A particle in a convex hexagon

The vertices are A(0, 0), B(1, 0), C(4, 1), D(4, 2), E(2, 3) and F(0, 3). Bound the lowest eigenvalue λ of the continuum −∇² with hard walls.

Bounds are rounded outwards (lower ones down, upper ones up), and mean energies are rounded up. Gaps and errors come from the printed bounds.

Each side has a linear function d that vanishes on it, and a point's distance from it is d/|∇d|.

side | function | length | value at (3/2, 3/2) | length/distance
AB | d₁ = y | 1 | 3/2 | 2/3
BC | d₂ = 3y + 1 − x | √10 | 4 | 5/2
CD | d₃ = 4 − x | 1 | 5/2 | 2/5
DE | d₄ = 8 − x − 2y | √5 | 7/2 | 10/7
EF | d₅ = 3 − y | 2 | 3/2 | 4/3
FA | d₆ = x | 3 | 3/2 | 2

The area is S = 9.5, the perimeter P = 12.398, and the last column adds up to Q = 8.3286. As d₂ + 3d₅ + d₆ = 10, the inradius is R ≤ 10/(√10 + 3 + 1) ≤ 1.397. With j = 2.4048255… the first zero of J₀, the classical inequalities for convex regions give:

name | inequality | bound
Hersch | λ ≥ (π/2R)² | 1.264
Makai | λ ≥ (πP/4S)² | 1.050
Faber–Krahn | λ ≥ πj²/S | 1.912
Pólya–Szegő | λ ≤ j²Q/2S | 2.536
Pólya | λ ≤ (πP/2S)² | 4.203

Next, |∇ψ|² = (∂yψ)² + (∂xψ)². The longest chords in these directions are 3×(0, 1) (between F and A) and 4×(1, 0) (between D and (0, 2)). On a chord t×v, the squared derivative along v costs at least π²/t², so λ ≥ π²(1/9 + 1/16) ≥ 1.713.

Barta's bound is the infimum of −∇²φ/φ for a positive φ. With φ = d₁^0.2 d₂^0.8 d₃^0.7 d₄^0.3 d₅^0.7 d₆ that ratio is

0.16/d₁² + 1.6/d₂² + 0.21/d₃² + 1.05/d₄² + 0.21/d₅² − 0.96/(d₁d₂) + 0.24/(d₁d₄) + 0.28/(d₁d₅) − 1.12/(d₂d₃) + 2.4/(d₂d₄) + 3.36/(d₂d₅) + 1.6/(d₂d₆) − 0.42/(d₃d₄) + 1.4/(d₃d₆) − 0.84/(d₄d₅) + 0.6/(d₄d₆).

Exact Bernstein coefficients on 15 triangles show it to be at least 1.54. At (1.6, 1.6), where d = (1.6, 4.2, 2.4, 3.2, 1.4, 1.6), it is 1.545. This bound is below Faber–Krahn's.

Crouzeix–Raviart elements prove λ₂ ≥ 4.57, so Temple's bound is mean − variance/(4.57 − mean). The trial states are d₁d₂d₃d₄d₅d₆ times a polynomial. The mean energy and variance below belong to the polynomial that is best for Temple, and Rayleigh's upper bound has its own.

degree | terms | mean | variance | Temple | Rayleigh | gap/Rayleigh | time
0 | 1 | 2.489 | 3.673 | 0.723 | 2.489 | 71% | 7 ms
1 | 3 | 2.3251 | 2.5325 | 1.196 | 2.323 | 49% | 9 ms
2 | 6 | 2.301 | 2.368 | 1.257 | 2.270 | 45% | 10 ms
4 | 15 | 2.310 | 1.7564 | 1.532 | 2.241 | 32% | 20 ms
6 | 28 | 2.396 | 1.51 | 1.701 | 2.232 | 24% | 30 ms
8 | 45 | 2.4556 | 1.376 | 1.804 | 2.2288 | 19% | 50 ms

Lehmann–Goerisch with 671 quintic finite-element functions gives 2.225695 ≤ λ ≤ 2.225697. Measured from the latter, Temple's error at degree 8 is about 140 times Rayleigh's. At B, with 161.6°, ψ grows as r^1.11, but these polynomials as r².